Three strictly correlated electrons in a super-Gaussian dot with a dome-shaped core

In the continuous plane, three electrons have a density ρ that is the sum of a part ∝ (1 − r²/4)³ for r < 2, holding 1, and a part ∝ exp(−r³/27), holding 2. Pairs at distance d repel with w = 1/d. V is the least mean repulsion of any plan, a joint distribution of the 3 positions with density ρ.

Bounds on V and on integrals are rounded outwards (lower ones down, upper ones up), and percentages come from the printed numbers. The tangent's constant term is rounded down.

For a closed-form bound, project each position stereographically to a unit vector X in three dimensions, with r = 1.7 on the equator. Then 1/d = cc′/|X − X′| for c² = 3.4/(2.89 + r²). By its tangent in |X − X′|² near 1.7², 1/|X − X′| is at least 0.6787 + 0.2035 X·X′. The pair sums are squares of Σc and ΣcX less self-terms, and a mean square is at least the squared mean. With ∫ρc ≥ 2.350, ∫ρc² ≤ 1.966 and |∫ρcX| ≥ 0.58, this gives V ≥ ½[0.6787(2.350² − 1.966) + 0.2035(0.58² − 1.966)] ≥ 1.04.

Upper bounds. The mean number N(r) within r is 1, 2 at r = 1.06, 2.17. Cut ρ into 1200 thin annuli of equal weight, deal them into 400 equally likely configurations, optimize each one's angles and rotate it at random. Placing electrons at N(r) = t, 1 + t, 2 + t for 0 < t < 1 gives V ≤ 1.09389, the zigzag t, 2 − t, 2 + t gives 1.04646, and annealing the deal gives 1.04497 (2 s).

Lower bounds. Suppose w ≥ g = u(r) + u(r′) + Σ_{l≤L} K_l(r, r′) cos lθ at all radii and mutual angles θ, where each kernel K_l is positive semidefinite. Summed over all pairs and self-pairs, its term is a sum of squared multipole moments, which average at least those of ρ (zero for l > 0). So V ≥ 2∫ρu + ½∬ρρK₀ − ½Σ∫ρK_l(r, r). A semidefinite program finds g in 18 radial splines, and interval arithmetic checks it everywhere, lowering it slightly where needed. Gaps to the best plan are relative to its repulsion:
L | unknowns | V ≥ | gap | time | g at r = r′ = 1.5
0 | 171 | 0.95302 | 8.8% | 5 s | 0.333
1 | 342 | 1.04448 | 0.047% | 5 s | 0.448 + 0.126 cos θ
2 | 513 | no gain | 0.047% | 6 s | 0.448 + 0.126 cos θ
3 | 684 | no gain | 0.047% | 6 s | 0.448 + 0.126 cos θ
Terms of g under 0.0005 in size are left out.

So 1.04448 ≤ V ≤ 1.04497. What follows is uncertified.

The bound's derivative approximates the Kantorovich potential v = δV/δρ; a trap −v would balance the repulsion. The last three columns are averages over the best plan, for an electron at r and for the count within r:
r | N(r) | ρ | v − v(3.6) | r² × outward force | distance to nearest neighbour | count's variance
0.41 | 0.20 | 0.36 | 0.701 | 0.03 | 2.3 | 0.16
0.76 | 0.61 | 0.28 | 0.621 | 0.15 | 2.0 | 0.24
0.98 | 0.90 | 0.22 | 0.561 | 0.27 | 2.0 | 0.10
1.2 | 1.18 | 0.16 | 0.499 | 0.41 | 2.1 | 0.26
1.5 | 1.49 | 0.096 | 0.414 | 0.62 | 2.2 | 0.25
1.9 | 1.81 | 0.061 | 0.308 | 0.91 | 2.3 | 0.31
2.3 | 2.10 | 0.050 | 0.215 | 1.15 | 2.4 | 0.23
2.7 | 2.37 | 0.038 | 0.136 | 1.33 | 2.8 | 0.23
3.6 | 2.81 | 0.014 | 0 | 1.61 | 3.8 | 0.16

How closely the rounded series for g follow w at r = r′ = 1.5:
θ | w | L = 1 | L = 2
15° | 2.554 | 0.570 | 0.570
30° | 1.288 | 0.557 | 0.557
45° | 0.871 | 0.537 | 0.537
60° | 0.667 | 0.511 | 0.511
75° | 0.548 | 0.481 | 0.481
90° | 0.471 | 0.448 | 0.448
105° | 0.420 | 0.415 | 0.415
120° | 0.385 | 0.385 | 0.385
150° | 0.345 | 0.339 | 0.339
180° | 0.333 | 0.322 | 0.322

Each program's dual is a relaxed pair distribution. In any plan 3 + 2⟨Σ_{i<j} cos lθ⟩ is a mean square, but these distributions need to keep it nonnegative only for l ≤ L:
l | L = 1 | L = 2 | plan
1 | 0.3 | 0.3 | 0.2
2 | 0.8 | 0.8 | 0.6
3 | 7 | 7 | 6
4 | 1.5 | 1.4 | 2.8
5 | 2.6 | 2.7 | 1.8
6 | 4 | 4 | 2.7

Some of the plan's configurations, as radii and angles from the outermost, with their repulsion before rounding:
2.4 at 0°, 2.3 at 139°, 0.29 at 252°: repulsion 1.04
2.7 at 0°, 1.8 at 125°, 0.51 at 262°: repulsion 1.06
2.1 at 0°, 1.9 at 120°, 0.68 at 243°: repulsion 1.13
3.7 at 0°, 1.2 at 110°, 0.83 at 265°: repulsion 1.00
3.5 at 0°, 1.1 at 105°, 0.98 at 258°: repulsion 1.02